Bounds on the lowest ²Σu⁺ and ⁴Σu⁺ levels of Li₃⁶⁺ (line, R = 1.5 bohr)

Three electrons move in the continuum around fixed nuclei: Li(1), Li(2) and Li(3) lie on a line in that order, with spacing R, where R = 1.5. In atomic units Ĥ = h₁ + h₂ + h₃ + 1/r₁₂ + 1/r₁₃ + 1/r₂₃, with h = −∇²/2 − 3/r_Li(1) − 3/r_Li(2) − 3/r_Li(3). Energies omit the nuclear repulsion, 2·9/1.5 + 9/3 = 15. The point group is D∞h, of whose rotations about the z axis only multiples of 45° are used to sort the states. In each of the sectors ²Σu⁺ (transforming like z) and ⁴Σu⁺, the levels are E₀ ≤ E₁ ≤ …, with each multiplet counted once. Enclose E₀.

Bounds are rounded outwards (lower ones and ρ down, upper ones up). Percentage gaps come from the printed numbers.

The simplest bound unites the centres. With the hydrogen-like g_A = −∇²/2 − 9/r_A, h = (1/3)g_Li(1) + (1/3)g_Li(2) + (1/3)g_Li(3), so dropping the repulsion and filling each g's shells gives at least −91.125 for doublets (1s² 2s) and −60.75 for quartets (1s 2s 2p). The states of h below −1.95 are counted by the eigenvalues above 1 of its Birman–Schwinger kernel. Expanding that in 1950 Sturmians, with a bound on the rest, shows that eigenvalue number 27 is at most 0.978, so there are only 26: 6×σg + 4×σu + 3×πu + 2×πg + δg + δu + φu. Gaussian orbitals |i⟩ approximate those, and πu + πg + σg + σu more allow for correlation. Bounds on their residuals prove h ≥ Σ eᵢ|i⟩⟨i| − 1.95(1 − P), where P projects on all 32. These are the main ones used below, with their radius about the centre of charge, their mean inverse distance from each kind of centre (which shows where they sit) and their e:

orbital | √⟨r²⟩ | ⟨1/r_Li(1)⟩ | ⟨1/r_Li(2)⟩ | e
1σg | 0.709 | 0.76 | 2.75 | −8.596
1σu | 1.52 | 1.64 | 0.72 | −7.570
2σg | 1.49 | 1.61 | 1.04 | −7.334
1πu | 1.34 | 0.61 | 0.96 | −4.505
2σu | 1.3 | 0.89 | 1.05 | −4.157
3σg | 1.6 | 0.60 | 1.02 | −3.881
1πg | 1.8 | 0.67 | 0.64 | −3.674
4σg | 2.5 | 0.62 | 0.59 | −3.107
1δg | 2.0 | 0.47 | 0.61 | −2.921

Without repulsion a configuration has its bare energy, the sum of its e. Bazley's projection restores part of the repulsion: by Cauchy–Schwarz, 1/r₁₂ is at least the operator that is (Q r₁₂ Q)⁻¹ on a set Q of orbital pairs and 0 elsewhere. One use of it is to split Ĥ into pairs, as half the sum of hᵢ + hⱼ + 2/rᵢⱼ. Each term is then above −14.976 (³Σu⁺) as a triplet and −15.122 (¹Σg⁺) as a singlet. That gives (3/4)(−14.976 − 15.122) ≥ −22.574 for doublets, which have on average 3/2 pairs of each kind, and (3/2)(−14.976) ≥ −22.464 for quartets, whose three pairs are all triplets. With the three projected repulsions kept together, a state with an electron outside P is only known to lie above the other two electrons' bound plus that electron's −1.95. That is a ceiling on the bounds, at −15.952 − 1.95 = −17.902 for doublets and −15.549 − 1.95 = −17.499 for quartets. With all pairs in Q, the sectors with the lowest bounds are:

sector | lowest configuration | bare | configurations | E₀ ≥
²Σu⁺ | (1σg)² 1σu | −8.596 − 8.596 − 7.570 = −24.762 | 671 | −22.297
²Σg⁺ | (1σg)² 2σg | −8.596 − 8.596 − 7.334 = −24.526 | 677 | −22.014
²Πu | (1σg)² 1πu | −8.596 − 8.596 − 4.505 = −21.697 | 939 | −19.067
²Πg | (1σg)² 1πg | −8.596 − 8.596 − 3.674 = −20.866 | 930 | −18.720
²Δg | (1σg)² 1δg | −8.596 − 8.596 − 2.921 = −20.113 | 665 | ceiling
⁴Σu⁺ | 1σg 1σu 2σg | −8.596 − 7.570 − 7.334 = −23.500 | 279 | −21.815
⁴Πg | 1σg 1σu 1πu | −8.596 − 7.570 − 4.505 = −20.671 | 435 | −18.777
⁴Πu | 1σg 2σg 1πu | −8.596 − 7.334 − 4.505 = −20.435 | 424 | −18.490
⁴Σg⁺ | 1σg 1σu 2σu | −8.596 − 7.570 − 4.157 = −20.323 | 261 | −18.345
⁴Δu | 1σg 1σu 1δg | −8.596 − 7.570 − 2.921 = −19.087 | 301 | −17.521

The next bare energies in ²Σu⁺ are 1σg 1σu 2σg at −23.500, 1σu (2σg)² at −22.238 and (1σg)² 2σu at −21.349. The next bare energies in ⁴Σu⁺ are 1σg 2σg 2σu at −20.087, 1σg 1σu 3σg at −20.047 and 1σg 1σu 4σg at −19.273. With Q limited to pairs of the lowest orbitals (31 s in all), the ceiling and the first two levels' bounds are:

orbitals | ²Σu⁺ ceiling | E₀ ≥ | E₁ ≥ | ⁴Σu⁺ ceiling | E₀ ≥ | E₁ ≥
2 | −17.989 | −22.924 | −22.802 | −17.881 | −22.924 | −20.089
3 | −17.969 | −22.398 | −21.443 | −17.523 | −21.893 | −19.462
5 | −17.964 | −22.392 | −21.441 | −17.523 | −21.893 | −19.462
7 | −17.939 | −22.347 | −21.365 | −17.508 | −21.847 | −18.666
11 | −17.936 | −22.335 | −21.333 | −17.504 | −21.833 | −18.350
19 | −17.933 | −22.332 | −21.328 | −17.504 | −21.832 | −18.345
26 | −17.927 | −22.322 | −21.312 | −17.502 | −21.823 | −18.328
30 | −17.914 | −22.309 | −21.296 | −17.501 | −21.822 | −18.318
32 | −17.902 | −22.297 | −21.256 | −17.499 | −21.815 | −18.308

For a normalized ψ of K symmetrized correlated Gaussians, λ = ⟨Ĥ⟩ is an upper bound and r = (Ĥ − λ)ψ is the residual. If λ < ρ ≤ E₁, then (Ĥ − E₀)(Ĥ − ρ) ≥ 0, which gives Temple's E₀ ≥ λ − ‖r‖²/(ρ − λ). Even with half its kinetic energy, h is certified to stay above −15.1. So with T the electrons' kinetic energy and any s > 0, Ĥ + c ≥ (T + s)/2 for c = 45.3 + s/2. Dividing the product by Ĥ + c discounts the residual's short wavelengths, and gives the weighted bound E₀ ≥ λ − μ(ρ + c)/(ρ − λ) for a certified μ ≥ 2⟨r|(T + s)⁻¹|r⟩. Both norms are rounded up far enough to cover the rounding of λ.

²Σu⁺ has ρ = −21.256, s = 10 and c = 50.3:

K | λ | ‖r‖² | μ | Temple's bound | weighted bound | seconds
2 | −20.696 | 61.9 | 1.35 | no bound | no bound | 0.2
4 | −21.594 | 60.8 | 0.694 | −201.5 | −81.229 | 0.4
8 | −21.930 | 46.4 | 0.372 | −90.8 | −37.961 | 0.9
16 | −22.100 | 35.6 | 0.167 | −64.3 | −27.847 | 2.0
32 | −22.168 | 22.0 | 0.0560 | −46.3 | −23.952 | 5.2
64 | −22.192 | 13.4 | 0.0154 | −36.6 | −22.670 | 18
128 | −22.1979 | 6.51 | 0.00321 | −29.11 | −22.2969 | 73

In the last row ρ − λ = 0.9419, so the weighted bound subtracts 0.00321·29.044/0.9419 ≤ 0.0990.

⁴Σu⁺ has ρ = −18.308, s = 10 and c = 50.3:

K | λ | ‖r‖² | μ | Temple's bound | weighted bound | seconds
4 | −21.536 | 53.8 | 0.397 | −38.3 | −25.471 | 0.4
8 | −21.701 | 40.2 | 0.135 | −33.6 | −22.974 | 0.9
16 | −21.757 | 22.6 | 0.0274 | −28.31 | −22.012 | 2.1
32 | −21.7688 | 11.5 | 0.00674 | −25.10 | −21.8312 | 5.3
64 | −21.7716 | 5.66 | 0.00137 | −23.41 | −21.7843 | 19
128 | −21.77211 | 2.67 | 0.000242 | −22.543 | −21.77435 | 69
256 | −21.772200 | 1.40 | 4.09×10⁻⁵ | −22.177 | −21.772578 | 280

In the last row ρ − λ = 3.464200, so the weighted bound subtracts 4.09×10⁻⁵·31.992/3.464200 ≤ 0.000378.

Here are the lower bounds together. In brackets is each one's gap to the best upper bound, relative to the ionization energy (the ion's ground energy, from a separate trial function, less this level's upper bound: −15.871 + 22.197 = 6.326 for ²Σu⁺) and the mean electron repulsion (1.696 for ⁴Σu⁺).

method | ²Σu⁺ | ⁴Σu⁺
united centres | −91.125 (1090%) | −60.75 (2298%)
bare | −24.762 (41%) | −23.500 (102%)
pairs | −22.574 (5.9%) | −22.464 (41%)
Bazley, 32 orbitals | −22.297 (1.6%) | −21.815 (2.5%)
Temple | −29.11 (109%) | −22.177 (24%)
weighted | −22.2969 (1.6%) | −21.772578 (0.022%)
E₀ ∈ | [−22.2969, −22.1979] | [−21.772578, −21.772200]

⁴Σu⁺ − ²Σu⁺ is in [0.425322, 0.524700], and the first row whose bound on ⁴Σu⁺ proves that order is "Bazley, 32 orbitals". Adding 15 for the centres puts ²Σu⁺ above −7.297, at least 6.203 above separated ground-state Li²⁺ + Li²⁺ + Li²⁺ (−9/2 − 9/2 − 9/2 = −13.5). Adding 15 for the centres puts ⁴Σu⁺ above −6.773, at least 6.727 above separated ground-state Li²⁺ + Li²⁺ + Li²⁺. The lowest doublet is ²Σu⁺, as the same methods give ²Σg⁺ ≥ −22.014, ²Πu ≥ −19.067, ²Πg ≥ −18.720 and at least −17.902 in every other sector. The lowest quartet is ⁴Σu⁺, as the same methods give ⁴Πg ≥ −18.777, ⁴Πu ≥ −18.490, ⁴Σg⁺ ≥ −18.345 and at least −17.521 in every other sector. The last trial functions have these means, which are not bounds (Σ runs over the electrons or their pairs, and equivalent centres are averaged):

state | kinetic energy | r₁₂ | Σ1/rᵢⱼ | Σ1/r_Li(1) | Σ1/r_Li(2)
²Σu⁺ | 12.145 | 1.87 | 2.075 | 3.718 | 4.703
⁴Σu⁺ | 14.073 | 2.07 | 1.696 | 4.032 | 4.450